First stop band of a dielectric stack of three layers

An infinite stack of period 1 has thicknesses d = 0.5, 0.2 and 0.3 and permittivities ε = 3, 5 and 12. Let ν be the period over the vacuum wavelength, and λ = (2πν)². At normal incidence −(p u′)′ = λ w u, with p = 1 and w = ε. Bound the edges ν₁ and ν₂ of the first gap.

Bounds are rounded outwards (lower ones down, upper ones up). Percentages come from the printed numbers, and those after “at least” are rounded down.

The edges are the two lowest antiperiodic eigenvalues λⱼ = 1/xⱼ, and by Hadamard's theorem the period's transfer matrix has (2 + tr T)/4 = Π(1 − λxⱼ). A layer with r = d/p, m = wd and φ² = λrm multiplies (u, pu′) by [[cos φ, r sin φ/φ], [−λm sin φ/φ, cos φ]]. The running product T is a power series with exact rational coefficients, shown here cut short and rounded:

through layer | r | m | T₁₁ | T₁₂ | T₂₁ | T₂₂
1 | 0.5 | 1.5 | 1 − 0.375λ + 0.0234375λ² | 0.5 − 0.0625λ | −1.5λ + 0.1875λ² | 1 − 0.375λ + 0.0234375λ²
2 | 0.2 | 1 | 1 − 0.775λ + 0.11010λ² | 0.7 − 0.19417λ | −2.5λ + 0.74583λ² | 1 − 0.975λ + 0.14177λ²
3 | 0.3 | 3.6 | 1 − 2.065λ + 0.93595λ² | 1 − 0.91867λ | −6.1λ + 5.5338λ² | 1 − 4.035λ + 1.8695λ²

The full, unrounded product has
(2 + tr T)/4 ≈ 1 − 1.525 λ + 0.7013563 λ² − 0.1290852 λ³ + 0.01274465 λ⁴ − 0.0007833835 λ⁵ + …

The xⱼ are the Green's operator's eigenvalues, all positive, and Newton's identities give its traces sₙ = Σ xⱼⁿ:
s₁ = Σr Σm/4 = 1×6.1/4 = 1.525
s₂ ≈ 1.525 s₁ − 0.7013563 × 2 ≈ 0.9229124
s₃ ≈ 1.525 s₂ − 0.7013563 s₁ + 0.1290852 × 3 ≈ 0.7251287
s₄ ≈ 1.525 s₃ − 0.7013563 s₂ + 0.1290852 s₁ − 0.01274465 × 4 ≈ 0.6044072
s₅ ≈ 1.525 s₄ − 0.7013563 s₃ + 0.1290852 s₂ − 0.01274465 s₁ + 0.0007833835 × 5 ≈ 0.5167631

Since x₁ ≤ s₁, ν₁ ≥ 0.128 (Lyapunov, Krein). The ratio sₙ/sₙ₋₁ bounds x₁ from below, being a weighted mean of the xⱼ. Likewise the roots of (s₃ − xs₂)(s₅ − xs₄) = (s₄ − xs₃)² are Ritz values, and bound x₁ and x₂ from below. From these s₂ to s₅, x² − 1.20782x + 0.294085 ≈ 0, so x₁ ≥ 0.86965 and x₂ ≥ 0.338. Each leaves less of s₅ for the other: x₁⁵ + x₂⁵ ≤ s₅, with x₂ ≤ x₁, gives x₁ ≤ 0.87481 and x₂ ≤ 0.455. The exact traces confirm all four. Without rounding, in terms of ν = 1/(2π√x), and ending at other traces, against a true gap of about 0.085068 (uncertified, from the roots of 2 + tr T):

last trace | ν₁ | ν₂ | share of the gap proved
1 | ≥ 0.128 | ≥ 0.182 | none
2 | [0.162, 0.205] | ≥ 0.193 | none
3 | [0.167, 0.180] | ≥ 0.201 | 24.7%
4 | [0.1695, 0.1732] | [0.213, 0.413] | 46.8%
5 | [0.17016, 0.17067] | [0.236, 0.274] | 76.8%
6 | [0.170297, 0.170338] | [0.2506, 0.2581] | 94.4%
7 | [0.1703091, 0.1703121] | [0.2545, 0.2559] | 99.0%
8 | [0.1703100, 0.1703103] | [0.25523, 0.25545] | 99.8%
9 | [0.1703100, 0.1703101] | [0.255354, 0.255390] | 99.97%

Nine traces take 28 ms and forbid 0.1703101 < ν < 0.255354, a band 40% as wide as its central frequency. By their upper bounds, the two edges supply at least 57% and 25% of s₁, and 91% and 8.0% of s₃. The travel time is Σ√(rm) ≈ 0.8660 + 0.4472 + 1.039, so Bragg's condition gives ν ≈ 0.213, inside the gap.